How far apart must charges 1 and −1.3 be to hold a σ electron?

In atomic units and in the continuum, h = −∇²/2 − 1/r₁ + 1.3/r₂, with the centres fixed R apart. Bound R*, the infimum of the R at which h has a negative level with angular momentum 0 about the axis.

Bounds within the proof are rounded outwards (lower ones down, upper ones up), with P's coefficients rounded down. Gaps come from the printed bounds.

1. A positive supersolution. Put ξ = (r₁ + r₂)/R, η = (r₂ − r₁)/R, y = 1/(ξ + 1), x = (1 − η)/2 and ψ = yˢe^(βη)P(x). Then hψ/ψ is a positive multiple of GP/P − f, with
f = s(s − 1) − 2s²y − 0.3Rξ and GP = x(1 − x)(4βP′ − 4β²P − P″) + (1 − 2x)((2β − 2.3R)P − P′).
By Barta's inequality, P > 0 and GP ≥ P·sup f prove h ≥ 0 at this angular momentum. That carries over to all smaller R, since in units of R the operator R²h is linear in R, and purely kinetic at R = 0. x runs over [0, 1], where a polynomial is nonnegative if its coefficients' running sums are. Each P below has positive running sums.
At R = 1.3, s = 1.4 gives f = 0.95 − 3.92y − 0.39/y ≤ 0.95 − 2√(3.92·0.39) ≤ −1.52. With β = 0.8, P = 1 has GP + 1.52P = 0.13 + 0.22x + 2.56x², with running sums 0.13, 0.35, 2.91.
At R = 1.7, s = 1.5 gives f = 1.26 − 4.5y − 0.51/y ≤ 1.26 − 2√(4.5·0.51) ≤ −1.76. With β = 0.7, P = 1 − 0.75x has GP + 1.76P = 0.0225x + 1.765x² − 1.47x³, with running sums 0, 0.0225, 1.7875, 0.3175.
At R = 1.8, s = 1.5 gives f = 1.29 − 4.5y − 0.54/y ≤ 1.29 − 2√(4.5·0.54) ≤ −1.82. With β = 0.7, P = 1 − 0.92x − 0.013x² + 0.129x³ has GP + 1.82P = 0.0024x − 0.00224x² + 0.73676x³ − 0.655x⁴ + 0.25284x⁵, with running sums 0, 0.0024, 0.00016, 0.73692, 0.08192, 0.33476.

2. A bound state at R = 2.2. Take e^(−0.63ξ)Y with Y = 1 + 1.8η + 1.3η² + 0.4η³. The volume element is (ξ² − η²)dξ dη. So for charges Z₁ and Z₂ and a decay rate w in ξ, ⟨h⟩ = 2⟨w²(ξ² − 1) + (1 − η²)Y′²/Y² − R(Z₁ + Z₂)ξ − R(Z₁ − Z₂)η⟩/(R²⟨ξ² − η²⟩), with separate averages over ξ and η. The weight e^(−1.26ξ) on ξ > 1 gives ⟨ξ⟩ = 113/63 and ⟨ξ²⟩ = 15269/3969. Also
Y² = 1 + 3.6η + 5.84η² + 5.48η³ + 3.13η⁴ + 1.04η⁵ + 0.16η⁶ and (1 − η²)Y′² = 3.24 + 9.36η + 7.84η² − 3.12η³ − 9.64η⁴ − 6.24η⁵ − 1.44η⁶.
The weight Y² has mean 37753/10500 on |η| < 1, and gives ⟨η⟩ = 25668/37753, ⟨η²⟩ ≈ 0.54686 and ⟨(1 − η²)Y′²/Y²⟩ = 39056/37753. So
⟨h⟩ ≈ 2(0.63²·2.8471 + 1.0345 + 0.66·1.7937 − 5.06·0.67989)/(2.2²(3.8471 − 0.54686)), and ⟨h⟩ ≤ −0.0115. The continuum starts at 0, so there is a level.

Result: 1.8 ≤ R* ≤ 2.2. Relative to the upper bound, 2.2, the gaps are 40.9% (degree 0), 22.7% (degree 1) and 18.2% (degree 3).

Second case. Bound R*, the infimum of the R at which h has a negative level with angular momentum 1 about the axis.

1. A positive supersolution. Put ξ = (r₁ + r₂)/R, η = (r₂ − r₁)/R, y = 1/(ξ + 1), x = (1 − η)/2 and ψ = ρe^(iφ)·yˢe^(βη)P(x), with ρ and φ cylindrical. Then hψ/ψ is a positive multiple of GP/P − f, with
f = s(s − 3) − 2s(s − 1)y − 0.3Rξ and GP = x(1 − x)(4βP′ − 4β²P − P″) + (1 − 2x)((4β − 2.3R)P − 2P′).
At R = 7.1, s = 3.6 gives f = 4.29 − 18.72y − 2.13/y ≤ 4.29 − 2√(18.72·2.13) ≤ −8.33. With β = 2, P = 1 has GP + 8.33P = 0.66x + 16x², with running sums 0, 0.66, 16.66.
At R = 7.6, s = 3.7 gives f = 4.87 − 19.98y − 2.28/y ≤ 4.87 − 2√(19.98·2.28) ≤ −8.62. With β = 2.7, P = 1 + 0.97x has GP + 8.62P = 0.4378x + 3.358x² + 28.2852x³, with running sums 0, 0.4378, 3.7958, 32.081.
At R = 7.9, s = 3.7 gives f = 4.96 − 19.98y − 2.37/y ≤ 4.96 − 2√(19.98·2.37) ≤ −8.80. With β = 2.3, P = 1 − 0.085x − 0.722x² has GP + 8.80P = 0.00445x + 1.83364x² + 13.81104x³ − 15.27752x⁴, with running sums 0, 0.00445, 1.83809, 15.64913, 0.37161.

2. A bound state at R = 8.9. Take ρe^(iφ)·e^(−1.4ξ)Y with Y = 1 + 4η + 8η² + 5.7η³. The prefactor is harmonic, so it only changes the weights. The weight (ξ² − 1)e^(−2.8ξ) on ξ > 1 gives ⟨ξ⟩ = 481/266 and ⟨ξ²⟩ = 3336/931. Also
Y² = 1 + 8η + 32η² + 75.4η³ + 109.6η⁴ + 91.2η⁵ + 32.49η⁶ and (1 − η²)Y′² = 16 + 128η + 376.8η² + 419.2η³ − 100.39η⁴ − 547.2η⁵ − 292.41η⁶.
The weight (1 − η²)Y² has mean 12839/1050 on |η| < 1, and gives ⟨η⟩ = 8684/12839, ⟨η²⟩ ≈ 0.49868 and ⟨(1 − η²)Y′²/Y²⟩ ≈ 3.7528. So
⟨h⟩ ≈ 2(1.4²·2.5832 + 3.7528 + 2.67·1.8083 − 20.47·0.67638)/(8.9²(3.5832 − 0.49868)), and ⟨h⟩ ≤ −0.00164.

Result: 7.9 ≤ R* ≤ 8.9. Relative to the upper bound, 8.9, the gaps are 20.2% (degree 0), 14.6% (degree 1) and 11.2% (degree 2).